A lower bound on the ²P° energy of Ga²⁴⁺ from three moments of the distance between electrons

In Ga²⁴⁺, N = 7 electrons move around a fixed nucleus of charge Z = 31. In atomic units their nonrelativistic Hamiltonian is H = Σ h_i + Σ 1/r_ij, with h = −½∇² − Z/r and the second sum over the 21 pairs. We bound E, the lowest energy with total spin S = 1/2, orbital angular momentum L = 1 and odd parity, in the continuum and not just in a basis set. H conserves those and the z components of S and L, so we fix them all. States and levels of H always mean those of this sector. Working is shown rounded, but the final bounds have been verified in interval arithmetic from the exact integrals. Bounds on E are rounded outwards, and the windows between them come from the printed numbers. Some other working uses unrounded values, so its last digits may not match, and a number printed as zero may only be small.

Shells and pairs
The levels of h are −Z²/2n², which is −480.5 for the K shell (1s) and −120.125 for the L shell (2s and 2p). Call everything orthogonal to them external, or X. There h ≥ −Z²/18 = −53.4. The lowest occupation of the shells is K²L⁵, with a one-electron energy of −(13/8)Z² = −1561.625. It has two ²P° terms, from the configurations A = 1s² 2s² 2p³ and B = 1s² 2p⁵.

The mean of any function of r₁₂ in a pair state is a combination of the direct and exchange radial integrals F^k and G^k of its k-th Legendre component. For Z = 1 these are:
integral | r₁₂ | 1/r₁₂ | 1/r₁₂²
F⁰(1s,1s) | 35/16 | 5/8 | 2/3
F⁰(1s,2s) | 1007/162 | 17/81 | 0.09007
G⁰(1s,2s) | −896/19683 | 16/729 | 512/10935
F⁰(1s,2p) | 2549/486 | 59/243 | 0.08833
G¹(1s,2p) | −896/2187 | 112/2187 | 256/3645
F⁰(2s,2s) | 2167/256 | 77/512 | 4/105
F⁰(2s,2p) | 2001/256 | 83/512 | 17/420
G¹(2s,2p) | −837/256 | 45/512 | 3/56
F⁰(2p,2p) | 1815/256 | 93/512 | 11/210
F²(2p,2p) | −165/256 | 45/512 | 2/21

They scale as 1/Z, Z and Z². Here are the pair states at Z = 31, with the mean number of pairs that the ²P° terms have in each.
pair | number in A | number in B | integrals | ⟨r₁₂⟩ | ⟨1/r₁₂⟩ | ⟨1/r₁₂²⟩
1s² ¹S | 1 | 1 | F⁰ | 0.07056 | 19.38 | 640.7
1s2s ¹S | 1 | 0 | F⁰ + G⁰ | 0.1990 | 7.187 | 131.6
1s2s ³S | 3 | 0 | F⁰ − G⁰ | 0.2020 | 5.826 | 41.56
1s2p ¹P° | 3/2 | 5/2 | F⁰ + (1/3)G¹ | 0.1648 | 8.056 | 107.4
1s2p ³P° | 9/2 | 15/2 | F⁰ − (1/3)G¹ | 0.1736 | 6.998 | 62.39
2s² ¹S | 1 | 0 | F⁰ | 0.2731 | 4.662 | 36.61
2s2p ¹P° | 3/2 | 0 | F⁰ + (1/3)G¹ | 0.2170 | 5.934 | 56.06
2s2p ³P° | 9/2 | 0 | F⁰ − (1/3)G¹ | 0.2873 | 4.117 | 21.74
2p² ¹S | 2/3 | 2/3 | F⁰ + (2/5)F² | 0.2204 | 6.721 | 86.95
2p² ³P | 3/2 | 6 | F⁰ − (1/5)F² | 0.2329 | 5.086 | 32.03
2p² ¹D | 5/6 | 10/3 | F⁰ + (1/25)F² | 0.2279 | 5.740 | 54.00
The pairs 2s² ¹S and 2p² ¹S have the same symmetry. The element between them, −G¹(2s,2p)/√3, is 0.06089 for r₁₂, −1.573 for 1/r₁₂ and −29.72 for 1/r₁₂². That is all that connects A and B, with a factor √6/3.

The upper bound
Summed over the pairs, the repulsion is 19.38 + 7.187 + 3·5.826 + (3/2)·8.056 + (9/2)·6.998 + 4.662 + (3/2)·5.934 + (9/2)·4.117 + (2/3)·6.721 + (3/2)·5.086 + (5/6)·5.740 = 136.6 in A, likewise 146.1 in B, and −1.3 between them. The lower eigenvalue of that matrix is 136.4, so the hydrogenic state has the energy −1425.2. With Z − q in place of Z in its orbitals, it has −(13/8)(Z² − q²) + 4.401(Z − q). That is least at q = 1.35, and gives E ≤ −1428.1. Hydrogenic orbitals with the separate charges 30.6 for 1s, 29.2 for 2s and 28 for 2p, made orthogonal in order of n, give E ≤ −1429.7 from A alone.

A first lower bound
Bazley's inequality says that 1/r₁₂ ≥ Π(Π r₁₂ Π)⁻¹Π for any projector Π on pair states. For each pair we may choose Π according to where the other electrons are, since that commutes with everything that acts on the pair. Take Π to project on the KK, KL or LL pair states, whichever makes the number of K electrons 2. The resulting Hamiltonian conserves the occupation of the shells. With two K electrons, each pair within the K and L shells keeps a repulsion of 1/⟨r₁₂⟩. The exception is 2s² ¹S with 2p² ¹S, whose 2 × 2 matrix has to be inverted. That gives them 3.903 and 4.835, with −1.078 between them. All other pairs keep nothing.

In K²L⁵ the repulsion kept is 14.17 + 5.024 + 3·4.951 + (3/2)·6.069 + (9/2)·5.761 + 3.903 + (3/2)·4.609 + (9/2)·3.481 + (2/3)·4.835 + (3/2)·4.294 + (5/6)·4.388 = 108.9 in A, likewise 116.2 in B, and −0.9 between them. The lower eigenvalue of that matrix is 108.8, which gives an energy of −1452.9. In K²L⁴X, the K and L electrons must have spin 0 or 1. Of such terms, 1s² 2s² 2p² with 1s² 2p⁴ ³P keeps the least repulsion, 14.17 + 5.024 + 3·4.951 + 6.069 + 3·5.761 + 3.903 + 4.609 + 3·3.481 + 4.294 = 80.6 in 1s² 2s² 2p², likewise 87.0 in 1s² 2p⁴, and −0.6 between them. The lower eigenvalue of that matrix is 80.6. In the same way, each other occupation that occurs in the sector has a floor under its energy.
occupation | one-electron energy ≥ | lowest term | repulsion kept | floor
K²L⁴X | −1494.9 | 1s² 2s² 2p² with 1s² 2p⁴ ³P | 80.6 | −1414.3
K²L³X² | −1428.2 | 1s² 2s² 2p with 1s² 2p³ ²P° | 57.0 | −1371.1
KL⁶ | −1201.2 | – | 0 | −1201.2
KL⁵X | −1134.5 | – | 0 | −1134.5
KL⁴X² | −1067.8 | – | 0 | −1067.8
L⁷ | −840.9 | – | 0 | −840.9
L⁶X | −774.1 | – | 0 | −774.1
L⁵X² | −707.4 | – | 0 | −707.4
Of the remaining occupations that symmetry doesn't rule out, K²L²X³ has the lowest floor, −1323.7.
Every floor is higher, so E ≥ −1452.9.

Spending the spare energy
The other occupations have energy to spare, and we can trade it for more repulsion in the lowest one. Write V = 1/r₁₂, W = Π(Π r₁₂ Π)⁻¹Π and Q = 1 − Π. Bazley's inequality loses Δ = ΠVΠ − W. For any operator Y, expanding (1 − r₁₂Y)†V(1 − r₁₂Y) ≥ 0 gives V ≥ Y + Y† − Y†r₁₂Y. With Y = (1 − τ)W + τVΠ, that is V ≥ ΠVΠ − (1 − τ)²Δ + τ(QVΠ + ΠVQ). The last term takes the pair out of Π, and we remove it by completing a square with any κ > 0:
V ≥ ΠVΠ − (1 − τ)²Δ − τ²σ²/κ − κQ, where σ² = ΠV²Π − (ΠVΠ)².
The best τ is Δκ/(Δκ + σ²), which recovers τΔ. In return, a pair that is outside Π now attracts with strength κ. We use this only where the other electrons' shells are those of K²L⁵ less a pair in Π, with its own κ and τ for KK, KL and LL pairs, and keep Bazley's inequality elsewhere.

For example, 1s2p ³P° has Δ = 6.998 − 1/0.1736 = 1.24 and σ² = 62.39 − 6.998² = 13.4. For small κ a class of pairs recovers about κΔ²/σ². Summed over the pairs:
pairs | Δ | σ² | Δ²/σ² in A
KK | 5.20 | 265 | 0.10
KL | 13.3 in A, 14.2 in B | 227 in A, 207 in B | 0.78
LL | 9.18 in A, 10.5 in B, −0.404 between | 118 in A, 133 in B, −9.65 between | 0.71

Each other occupation pays for every pair whose removal leaves the same shells as removing a pair from K²L⁵. Its spare energy, the height of its floor above −1452.9, has to cover both that payment and the gain in the bound.
occupation | spare energy | payment
K²L⁴X | 38.6 | 2κ_KL + 4κ_LL
K²L³X² | 81.7 | κ_LL
KL⁶ | 251.6 | 6κ_KK + 15κ_KL
KL⁵X | 318.3 | κ_KK + 5κ_KL
KL⁴X² | 385.1 | κ_KL
L⁷ | 612.0 | 21κ_KK
L⁶X | 678.7 | 6κ_KK
L⁵X² | 745.5 | κ_KK

The occupation with the least to spare for each payment is K²L⁴X. A unit of its spare energy buys at first 0.78/2 = 0.39 from KL pairs or 0.71/4 = 0.18 from LL pairs. It pays nothing for KK pairs, so only the other occupations limit κ_KK. We optimize the prices in several forms, to two digits, and note which occupation has the least left over.
form | κ_KK | κ_KL | κ_LL | least left over | gain
all equal | 5.3 | 5.3 | 5.3 | K²L⁴X | 6.3
only KK pairs | 29 | 0 | 0 | L⁷ | 1.9
only KK and KL pairs | 3.6 | 14 | 0 | K²L⁴X | 6.4
only KK and LL pairs | 28 | 0 | 8.2 | K²L⁴X | 5.4
all free | 19 | 8.3 | 3.5 | K²L⁴X | 7.8

The proof
KK pairs: σ²/κ is 265/19 = 14.0, so take τ = 0.27 ≈ 5.20/(5.20 + 14.0). The loss is 0.73²·5.20 + 0.27²·14.0 = 3.79.
KL pairs: σ²/κ is 227/8.3 = 27.3, so take τ = 0.33 ≈ 13.3/(13.3 + 27.3). The loss is 0.67²·13.3 + 0.33²·27.3 = 8.96 in A, 9.11 in B.
LL pairs: σ²/κ is 118/3.5 = 33.8, so take τ = 0.21 ≈ 9.18/(9.18 + 33.8). The loss is 0.79²·9.18 + 0.21²·33.8 = 7.22 in A, 8.24 in B, −0.374 between.
So K²L⁵ keeps a repulsion of 116.6 in A, 125.0 in B and −0.9 between them, with the lower eigenvalue 116.5, for an energy of −1445.1. After paying, the lowest other floors are −1414.3 − 2·8.3 − 4·3.5 = −1444.9 for K²L⁴X, −1201.2 − 6·19 − 15·8.3 = −1439.8 for KL⁶ and −1371.1 − 3.5 = −1374.6 for K²L³X².

Result
−1445.2 ≤ E ≤ −1429.7. The window of 15.5 is 11% of the hydrogenic state's repulsion, where Bazley's inequality alone left 23.2.